A trapped particle with a non-parabolic dispersion

(a) A particle in three dimensions has the energy K + 4r², with ħ = 1 and K = 8p⁶ + 4p², where p is the size of its momentum. Enclose its lowest level with angular momentum ℓ = 1, written 4E₀.
(b) As in (a), with K = 8p⁶ + 36p².

Bounds are rounded outwards (lower ones down, upper ones up). Gaps and percentages come from the rounded numbers as printed.

(a) In momentum space the trap acts as the kinetic energy and K as the potential. Renaming p as r and dividing by 4 gives H = −∇² + V. Here V = 2r⁶ + r². Writing ψ = rYf(r), with Y a spherical harmonic, makes f a radial function in 5 dimensions, with ∇²f = f″ + 4f′/r and weight r⁴.

For real W(r), integrating ‖f′ + Wf‖² by parts gives H = A†A + U, with A = d/dr + W and U = V + div W − W², where div W = W′ + 4W/r (it is enough to treat f that vanish near r = 0). As A†A ≥ 0, E₀ ≥ inf U, and a number lies under U if the difference can be written with no negative term.

With W = ar, U = 2r⁶ + (1 − a²)r² + 5a, and inf U is largest near a = 2.58. For W = 5r/2,
  div W = 25/2 and W² = 25r²/4
  U = 2r⁶ − 21r²/4 + 25/2
  U − 55/6 = 2r⁶ − 21r²/4 + 10/3 = 2r²(r² − 1)² + 4(r² − 29/32)² + 37/768 ≥ 0
so E₀ ≥ 55/6 > 9.166.

Upper bound. The mean energy of any trial state is at least E₀. The state f = e^(−ar²/2) has ⟨rⁿ⁺²⟩/⟨rⁿ⟩ = (n + 5)/(2a), and kinetic energy 5a/2. So ⟨H⟩ = 5a/2 + 315/(4a³) + 5/(2a), which has a minimum near a = 3.20, and a = 3 gives E₀ ≤ 15/2 + 35/12 + 5/6 = 45/4 = 11.25.

A more flexible state does better. Take f = (1 + 2r²)φ with φ = e^(−9r²/4), so that f′/φ = −9r³ − r/2. Averaging over the normalized φ², ⟨rⁿ⁺²⟩/⟨rⁿ⟩ = (n + 5)/9, so ⟨r²⟩ = 5/9, ⟨r⁴⟩ = 35/81, ⟨r⁶⟩ = 35/81, ⟨r⁸⟩ = 385/729 and ⟨r¹⁰⟩ = 5005/6561. Then
  norm = ⟨4r⁴ + 4r² + 1⟩ = 140/81 + 20/9 + 1 = 401/81
  kinetic = ⟨81r⁶ + 9r⁴ + r²/4⟩ = 35 + 35/9 + 5/36 = 1405/36
  potential = ⟨8r¹⁰ + 8r⁸ + 6r⁶ + 4r⁴ + r²⟩ = 40040/6561 + 3080/729 + 70/27 + 140/81 + 5/9 = 99755/6561
and E₀ ≤ (1405/36 + 99755/6561)/(401/81) < 10.955.

So 9.166 ≤ E₀ ≤ 10.955, a gap of 16% of the height above the bottom of the well. Numerically (uncertified) E₀ ≈ 10.9053. On the same scale the lower bound misses it by 16%, and the upper bounds 11.250 and 10.955 by 3.2% and 0.46%.

(b) Here V = 2r⁶ + 9r².

With W = ar, U = 2r⁶ + (9 − a²)r² + 5a, and inf U is largest near a = 3.48. For W = 7r/2,
  div W = 35/2 and W² = 49r²/4
  U = 2r⁶ − 13r²/4 + 35/2
  U − 127/8 = 2r⁶ − 13r²/4 + 13/8 = 2r²(r² − 3/4)² + 3(r² − 35/48)² + 23/768 ≥ 0
so E₀ ≥ 127/8 = 15.875.

With W = br³ + ar, U = (2 − b²)r⁶ − 2abr⁴ + (−a² + 7b + 9)r² + 5a, and inf U is largest near a = 3.31 and b = 0.494. For W = 7r³/16 + 53r/16,
  div W = 49r²/16 + 265/16 and W² = 49r⁶/256 + 371r⁴/128 + 2809r²/256
  U = 463r⁶/256 − 371r⁴/128 + 279r²/256 + 265/16
  U − 412/25 = (r² − 5/6)²(463r²/256 + 89/768) + 83r²/3072 + 1399/691200 ≥ 0
so E₀ ≥ 412/25 = 16.48.

Upper bound. The state f = e^(−ar²/2) has ⟨rⁿ⁺²⟩/⟨rⁿ⟩ = (n + 5)/(2a), and kinetic energy 5a/2. So ⟨H⟩ = 5a/2 + 315/(4a³) + 45/(2a), which has a minimum near a = 3.90, and a = 4 gives E₀ ≤ 10 + 315/256 + 45/8 = 4315/256 < 16.856.

A more flexible state does better. Take f = (1 + r²)φ with φ = e^(−5r²/2), so that f′/φ = −5r³ − 3r. Averaging over the normalized φ², ⟨rⁿ⁺²⟩/⟨rⁿ⟩ = (n + 5)/10, so ⟨r²⟩ = 1/2, ⟨r⁴⟩ = 7/20, ⟨r⁶⟩ = 63/200, ⟨r⁸⟩ = 693/2000 and ⟨r¹⁰⟩ = 9009/20000. Then
  norm = ⟨r⁴ + 2r² + 1⟩ = 7/20 + 1 + 1 = 47/20
  kinetic = ⟨25r⁶ + 30r⁴ + 9r²⟩ = 63/8 + 21/2 + 9/2 = 183/8
  potential = ⟨2r¹⁰ + 4r⁸ + 11r⁶ + 18r⁴ + 9r²⟩ = 9009/10000 + 693/500 + 693/200 + 63/10 + 9/2 = 165519/10000
and E₀ ≤ (183/8 + 165519/10000)/(47/20) < 16.778.

So 16.480 ≤ E₀ ≤ 16.778, a gap of 1.8% of the height above the bottom of the well. Numerically (uncertified) E₀ ≈ 16.7629. On the same scale the lower bounds 15.875 and 16.480 miss it by 5.3% and 1.7%, and the upper bounds 16.856 and 16.778 by 0.56% and 0.090%.